Density-matrix bounds for carbamic acid (CH₃NO₂) as the C–O1 bond stretches, (8e, 8o)

The model geometry is planar Cs, with these bond lengths in Å: C–N 1.35; C–O1 1.35; C–O2 1.20; N–H1 1.00; N–H2 1.00; O1–H3 0.97. Angles: O1–C–N 111°, O2–C–N 126°, H1–N–C 119°, H2–N–C 120°, H3–O1–C 109°. Dihedrals: O1–C–N–H1 180°, H3–O1–C–N 180°. From there C–O1 is set to r = 1.1, 1.35, 1.6, 2, 2.3, 2.7 and 3.4 Å, the pieces moving rigidly. At each point H is the Coulomb Hamiltonian of 8 electrons in the 8 natural orbitals of a ¹A′ CASSCF/cc-pVDZ solution, with 12 inner orbitals (10 a′, 2 a″) kept full. This finite model is defined by its integrals in double precision, and its lower bounds say nothing about the continuum.

Orbitals at 1.35 Å (Cs labels; main atomic weights):
1 (a′): σ(C–N); N 2p 40%, C 2s 28%, C 2p 13%
2 (a′): σ(C–O1); O1 2p 47%, C 2p 25%
3 (a′): σ(C–O2); O2 2p 54%, C 2p 29%
4 (a″): π(C–O2); O2 2p 74%, C 2p 24%
5 (a″): π*(C–N, C–O2); C 2p 55%, O2 2p 24%, non-valence 11%
6 (a′): σ*(C–O); C 2s 49%, O2 2p 17%, O1 2p 8%
7 (a′): σ*(C–O); C 2p 47%, O1 2p 16%, non-valence 12%
8 (a′): σ*(C–N); C 2p 44%, N 2p 24%

E(r) is H's lowest singlet eigenvalue, in millihartree (mEh) from −243.845 hartree. The correlation energy will mean its depth below the restricted Hartree–Fock solution of H that is reached from Φ, the closed-shell determinant of these orbitals with most weight in that state. How do the lower bounds hold up along this path, and do MP2 or coupled cluster fall below them?

Energy bounds are rounded outwards (lower ones down, upper ones up), and MP2, CCSD and CCSD(T) energies towards E. The bounds' gaps, and the percentages that follow, come from the printed numbers.

⟨H⟩ is linear in the one- and two-electron density matrices (the moments), so its minimum under conditions that every state obeys is a lower bound, here certified in interval arithmetic. The minimizing moments are called the optimum. With annihilators a, occupations n = a†a and their total N, ⟨B†B⟩ ≥ 0 for any linear combination B of monomials aa (D), a†a† (Q) or a†a (G). For aaa (T1) or a†aa (T2), the three-electron terms cancel in ⟨B†B + BB†⟩ ≥ 0. The moments are spin-invariant, and obey the sum rules ⟨X(N − 8)⟩ = ⟨XS_z⟩ = 0 for X = 1 or a†a.

Full CI gives the trial state Ψ (¹A′), which is numerically exact, so the gaps below are the lower bounds' own slack.
r | natural occupations | weight of Φ | correlation energy | E ≤
1.1 Å | 1.99 1.99 1.98 1.97 0.03 0.02 0.01 0.01 | 0.97 | 85.4 | −7.145
1.35 Å | 1.99 1.98 1.98 1.96 0.04 0.02 0.02 0.01 | 0.96 | 99.6 | −100.365
1.6 Å | 1.99 1.98 1.96 1.96 0.04 0.04 0.02 0.01 | 0.94 | 113 | −74.328
2 Å | 1.99 1.98 1.95 1.86 0.15 0.05 0.02 0.01 | 0.89 | 140 | −7.230
2.3 Å | 1.99 1.97 1.95 1.70 0.32 0.05 0.02 0.01 | 0.81 | 170 | 25.168
2.7 Å | 1.99 1.97 1.95 1.43 0.58 0.05 0.02 0.01 | 0.68 | 219 | 45.195
3.4 Å | 1.99 1.97 1.95 1.15 0.86 0.05 0.02 0.01 | 0.54 | 287 | 54.456

Lower bounds, with each gap as a share of the correlation energy:
r | DQ | DQG | DQG+T1 | DQG+T1+T2
1.1 Å | −235 (267%) | −14.45 (8.6%) | −8.804 (1.9%) | −7.321 (0.21%)
1.35 Å | −390 (291%) | −109.89 (9.6%) | −102.58 (2.2%) | −100.587 (0.22%)
1.6 Å | −393 (282%) | −85.22 (9.6%) | −77.07 (2.4%) | −74.599 (0.24%)
2 Å | −309 (216%) | −18.74 (8.2%) | −10.88 (2.6%) | −7.615 (0.28%)
2.3 Å | −259 (167%) | 13.96 (6.6%) | 21.13 (2.4%) | 24.688 (0.28%)
2.7 Å | −245 (133%) | 33.80 (5.2%) | 41.10 (1.9%) | 44.695 (0.23%)
3.4 Å | −240 (103%) | 43.56 (3.8%) | 50.62 (1.3%) | 53.963 (0.17%)
mean seconds | 0.2 | 0.4 | 0.8 | 5.6

Next is the DQG optimum, uncertified. An eigenvalue is the least value of a condition's mean square over B with coefficients of norm 1 (– if above −10⁻⁵).
r | DQG gap | largest difference from Ψ's occupations | T1 eigenvalue | T2 eigenvalue | gap closed by T1
1.1 Å | 7.305 | 0.0025 | −0.0033 | −0.0055 | 77%
1.35 Å | 9.525 | 0.0041 | −0.0046 | −0.0078 | 77%
1.6 Å | 10.892 | 0.0059 | −0.0056 | −0.0092 | 75%
2 Å | 11.51 | 0.0079 | −0.0069 | −0.010 | 68%
2.3 Å | 11.208 | 0.0087 | −0.0079 | −0.012 | 64%
2.7 Å | 11.395 | 0.0081 | −0.0088 | −0.013 | 64%
3.4 Å | 10.896 | 0.0096 | −0.0087 | −0.013 | 65%

At 1.35 Å, Ψ has the leading weights |22220000⟩ 0.957, |22202000⟩ 0.013, |22111100⟩ 0.0066 (digits are occupations of that point's natural orbitals, in order). The DQG optimum violates T1, for example on orbitals 1 [σ(C–N)], 5 [π*(C–N, C–O2)] and 8 [σ*(C–N)]. For B = a₈↓a₅↑a₁↑ (braces are anticommutators), {B†, B} = n₁↑n₅↑n₈↓ + (1−n₁↑)(1−n₅↑)(1−n₈↓) = 1 − n₁↑ − n₅↑ − n₈↓ + n₁↑n₅↑ + n₁↑n₈↓ + n₅↑n₈↓ has the mean 0.0018 in Ψ, but −0.0011 in that optimum. Alone, this inequality gives E ≥ −109.85, closing 0.4% of the gap.

That optimum also violates T2, for example on orbitals 3 [σ(C–O2)], 4 [π(C–O2)], 5 [π*(C–N, C–O2)] and 6, 7 [σ*(C–O)]. Take B₁ = a†₅↓a₇↑a₆↑ and B₂ = a†₄↓a₇↑a₃↑.
rounded mean of | Ψ | DQG
{B₁†, B₁} = (1−n₅↓)n₆↑n₇↑ + n₅↓(1−n₆↑)(1−n₇↑) = n₅↓ − n₅↓n₆↑ − n₅↓n₇↑ + n₆↑n₇↑ | 0.0155 | 0.0151
{B₂†, B₂} = n₃↑(1−n₄↓)n₇↑ + (1−n₃↑)n₄↓(1−n₇↑) | 0.0041 | 0.0022
{B₁†, B₂} = [n₇↑ + (1−n₇↑)]a†₄↓a†₆↑a₅↓a₃↑ = a†₄↓a†₆↑a₅↓a₃↑ | 0.0057 | 0.0071
In the last column the cross term's size exceeds the Cauchy–Schwarz limit √(0.0151×0.0022) = 0.0058. For B = B₁ − 2B₂, ⟨B†B + BB†⟩ = 0.0151 + 4×0.0022 − 4×0.0071 = −0.0045, against 0.0091 in Ψ. Alone, this 2×2 block gives E ≥ −109.86, closing 0.3% of the gap.

At 2 Å, where the DQG gap is largest in mEh, Ψ has the leading weights |22220000⟩ 0.890, |22202000⟩ 0.068, |22020200⟩ 0.014. The DQG optimum violates T1, for example on orbitals 3 [π(C–O2)], 4 [σ(C–O1)], 5 [σ*(C–O1)] and 6 [π*(C–N, C–O2)]. Take B₁ = a₅↑a₃↓a₃↑ and B₂ = a₆↑a₄↓a₃↑.
rounded mean of | Ψ | DQG
{B₁†, B₁} = n₃↑n₃↓n₅↑ + (1−n₃↑)(1−n₃↓)(1−n₅↑) = 1 − n₃↑ − n₃↓ − n₅↑ + n₃↑n₃↓ + n₃↑n₅↑ + n₃↓n₅↑ | 0.0859 | 0.0886
{B₂†, B₂} = n₃↑n₄↓n₆↑ + (1−n₃↑)(1−n₄↓)(1−n₆↑) | 0.0013 | −0.0005
{B₁†, B₂} = [n₃↑ + (1−n₃↑)]a†₃↓a†₅↑a₆↑a₄↓ = a†₃↓a†₅↑a₆↑a₄↓ | −0.0047 | −0.0110
The last column's −0.0005 for B₂ is already impossible, and the cross term makes it worse. For B = B₁ + 5B₂, ⟨B†B + BB†⟩ = 0.0886 − 25×0.0005 − 10×0.0110 = −0.0339, against 0.0714 in Ψ. Alone, this 2×2 block gives E ≥ −18.68, closing 0.5% of the gap.

That optimum also violates T2, for example on orbitals 3 [π(C–O2)], 5 [σ*(C–O1)] and 6 [π*(C–N, C–O2)]. For B = a†₅↓a₆↑a₃↑, {B†, B} = n₃↑(1−n₅↓)n₆↑ + (1−n₃↑)n₅↓(1−n₆↑) = n₅↓ − n₃↑n₅↓ + n₃↑n₆↑ − n₅↓n₆↑ has the mean 0.0009 in Ψ, but −0.0016 in that optimum. Alone, this inequality gives E ≥ −18.69, closing 0.4% of the gap.

At 3.4 Å, Ψ has the leading weights |22220000⟩ 0.544, |22202000⟩ 0.407, |22020200⟩ 0.0075. The DQG optimum violates T1, for example on orbitals 2 [mixed], 3 [π(C–O2)] and 6 [π*(C–N, C–O2)]. Take B₁ = a₆↓a₃↑a₂↑ and B₂ = a₆↑a₃↑a₂↓.
rounded mean of | Ψ | DQG
{B₁†, B₁} = n₂↑n₃↑n₆↓ + (1−n₂↑)(1−n₃↑)(1−n₆↓) = 1 − n₂↑ − n₃↑ − n₆↓ + n₂↑n₃↑ + n₂↑n₆↓ + n₃↑n₆↓ | 0.0070 | 0.0037
{B₂†, B₂} = n₂↓n₃↑n₆↑ + (1−n₂↓)(1−n₃↑)(1−n₆↑) | 0.0012 | 0.0000
{B₁†, B₂} = [n₃↑ + (1−n₃↑)]a†₂↑a†₆↓a₆↑a₂↓ = a†₂↑a†₆↓a₆↑a₂↓ | 0.0021 | 0.0038
In the last column B₂ has a mean square of about zero, which by Cauchy–Schwarz leaves no room for such a cross term. For B = B₁ − B₂, ⟨B†B + BB†⟩ = 0.0037 + 0.0000 − 2×0.0038 = −0.0039, against 0.0040 in Ψ. Alone, this 2×2 block, the better of two tried, gives E ≥ 43.74, closing 1.7% of the gap.

MP2, CCSD (iterated from the CISD amplitudes) and CCSD(T) are floating-point values for the same H, on the restricted Hartree–Fock solution that Φ relaxes to. A value below a lower bound is marked with the first rung that shows it. Unmarked values lie above E.
r | HOMO–LUMO gap (hartree) | MP2 | CCSD | CCSD(T)
1.1 Å | 1.07 | 8.9 | −6.76 | −6.982
1.35 Å | 0.98 | −80.3 | −99.79 | −100.15
1.6 Å | 0.95 | −49.0 | −73.53 | −74.06
2 Å | 0.63 | 31.6 | −5.36 | −6.82
2.3 Å | 0.44 | 77.4 | 30.4 | 25.76
2.7 Å | 0.31 | 116.8 | 54.3 | 44.39 < DQG+T1+T2
3.4 Å | 0.20 | 126.0 | 67.7 | 48.1 < DQG+T1
CCSD(T) is below this H's exact energy at 2.7 Å and 3.4 Å, at 3.4 Å by at least 53.963 − 48.1 = 5.863 mEh (2.0% of the correlation energy).

One point's lower bound and another's upper bound enclose E(3.4 Å) − E(1.35 Å), which the trial energies put at 154.821.
conditions | at least | at most | width over that
DQG | 43.56 − (−100.365) = 143.925 | 54.456 − (−109.89) = 164.346 | 13%
DQG+T1 | 50.62 − (−100.365) = 150.985 | 54.456 − (−102.58) = 157.036 | 3.9%
DQG+T1+T2 | 53.963 − (−100.365) = 154.328 | 54.456 − (−100.587) = 155.043 | 0.46%
DQG proves that 1.35 Å is the lowest of these points in this orbital space, whereas DQ cannot rule out 1.1 Å, 1.6 Å, 2 Å, 2.3 Å, 2.7 Å or 3.4 Å.